Rydberg blockade on a king's graph with vacancies (13 atoms), at detuning Δ = 0

13 atoms sit on a square grid of spacing 1 (dots are empty):
  1  2  3  .  4
  .  5  6  7  8
  9  .  .  . 10
 11  .  . 12 13
A radius of 1.6 blockades 20 pairs: 1–2, 1–5, 2–3, 2–5, 2–6, 3–5, 3–6, 3–7, 4–7, 4–8, 5–6, 5–9, 6–7, 7–8, 7–10, 8–10, 9–11, 10–12, 10–13, 12–13. No such pair may be doubly excited. In units of half the Rabi frequency, H = −Σ σˣᵢ − Δk on the allowed configurations, where k counts excited atoms and Δ = 0. Bound the lowest energy E₀.

Bounds, including those on Hψ/ψ, ⟨k⟩ and the cliques' levels, are rounded outwards (lower ones down, upper ones up). Widths come from the printed bounds.

Keeping the blockade only inside the cliques {1}, {2,3,5,6}, {4,7,8}, {9,11}, {10,12,13} enlarges the space, which can only lower the energy. Each clique is then a superatom whose drive grows as √size, with lowest level −√4 = −2, −√3 > −1.733, −√2 > −1.415 and −√1 = −1, so E₀ ≥ −2 − 2×1.733 − 1.415 − 1 = −7.881.

Off-diagonal elements are ≤ 0, so E₀ ≥ min Hψ/ψ for any ψ > 0 (Barta). The N(k) configurations with k excitations leave at most F(k) atoms free to be excited. Take ψ = 0.61ᵏ. Then Hψ/ψ (last column) is lowest for an excited set that leaves the most free:
k | N | such a set | its free atoms | F | −k/0.61 − 0.61F ≥
0 | 1 | {} | {1…13} | 13 | −7.93
1 | 13 | {11} | {1…8,10,12,13} | 11 | −8.35
2 | 58 | {1,9} | {3,4,6,7,8,10,12,13} | 8 | −8.16
3 | 109 | {1,3,4} | {9…13} | 5 | −7.97
4 | 85 | {1,3,4,9} | {10,12,13} | 3 | −8.39
5 | 20 | {1,3,4,9,10} | {} | 0 | −8.2
So this ψ gives E₀ ≥ −8.39. From above, ψ = 0.6ᵏ weights the rows by N×0.36ᵏ ≈ 1, 4.68, 7.52, 5.09, 1.43, 0.121. The unrounded weights give ⟨k⟩ ≥ 2.081, so E₀ ≤ −(2/0.6)⟨k⟩ ≤ −6.93.

Now let ψ be any function of k. Barta gives E₀ ≥ −8.16 if every ratio r(k) = ψ(k+1)/ψ(k) has F(k)r(k) ≤ 8.16 − k/r(k−1). Rounding each down:
  r(0) = 8.16/13 → 0.6276
  r(1) = (8.16 − 1/0.6276)/11 → 0.5969
  r(2) = (8.16 − 2/0.5969)/8 → 0.6011
  r(3) = (8.16 − 3/0.6011)/5 → 0.6338
  r(4) = (8.16 − 4/0.6338)/3 → 0.6162
and finally 8.16 − 5/0.6162 ≈ 0.046 ≥ 0. This is a tridiagonal eigenproblem with squared off-diagonals (k+1)F(k) = 13, 22, 24, 20, 15. Rayleigh's upper bound replaces F(k) by its mean (k+1)N(k+1)/N(k), giving 13, 2²×58/13 ≈ 17.8, 3²×109/58 ≈ 16.9, 4²×85/109 ≈ 12.5, 5²×20/85 ≈ 5.88.

Or each excited atom brings its own factor:
atoms | neighbours | factor | true occupation ≈
11 | 11: {9} | 0.71 | 0.27
1 | 1: {2,5} | 0.85 | 0.36
4 | 4: {7,8} | 0.6 | 0.27
9 | 9: {5,11} | 0.71 | 0.22
12, 13 | 12: {10,13} | 0.58 | 0.20
8 | 8: {4,7,10} | 0.6 | 0.16
2 | 2: {1,3,5,6} | 0.38 | 0.06
3, 6 | 3: {2,5,6,7} | 0.6 | 0.18
10 | 10: {7,8,12,13} | 0.58 | 0.09
5 | 5: {1,2,3,6,9} | 0.38 | 0.03
7 | 7: {3,4,6,8,10} | 0.53 | 0.04
Of the 286 configurations, none is worse than the first of these three:
  none excited, all free: −0.85 − 2×0.38 − 4×0.6 − 0.53 − 2×0.71 − 3×0.58 ≥ −7.700
  {11} excited, {1…8,10,12,13} free: −1/0.71 − 0.85 − 2×0.38 − 4×0.6 − 0.53 − 3×0.58 ≥ −7.689
  {12} excited, {1…9,11} free: −1/0.58 − 0.85 − 2×0.38 − 4×0.6 − 0.53 − 2×0.71 ≥ −7.685
So E₀ ≥ −7.700, against −8.39 with one factor.

Barta's and Rayleigh's bounds, each optimized separately, with parameters counted after symmetry and widths relative to the 7.1582 that driving provably gains:
  ψ(k), from the two tridiagonal eigenvalues (5 parameters): [−8.1581, −6.9539], 17%
  a factor per excited atom (11 parameters): [−7.6724, −7.1449], 7.4%
  × a function of k (15 parameters): [−7.5644, −7.1471], 5.8%
  × a factor per free atom (22 parameters): [−7.2162, −7.1577], 0.82%
  × pair factors at distance 2 in the blockade graph (30 parameters): [−7.1990, −7.1578], 0.58%
  eigenvector (all 286 configurations): [−7.1583, −7.1582]

Eigenvectors also give E₀ ≥ −6.624 at Δ = −0.25 and −7.7502 at 0.25. By concavity in Δ, the ground state's ⟨k⟩ lies between 4(7.1582 − 6.624) = 2.1368 and 4(7.7502 − 7.1582) = 2.368.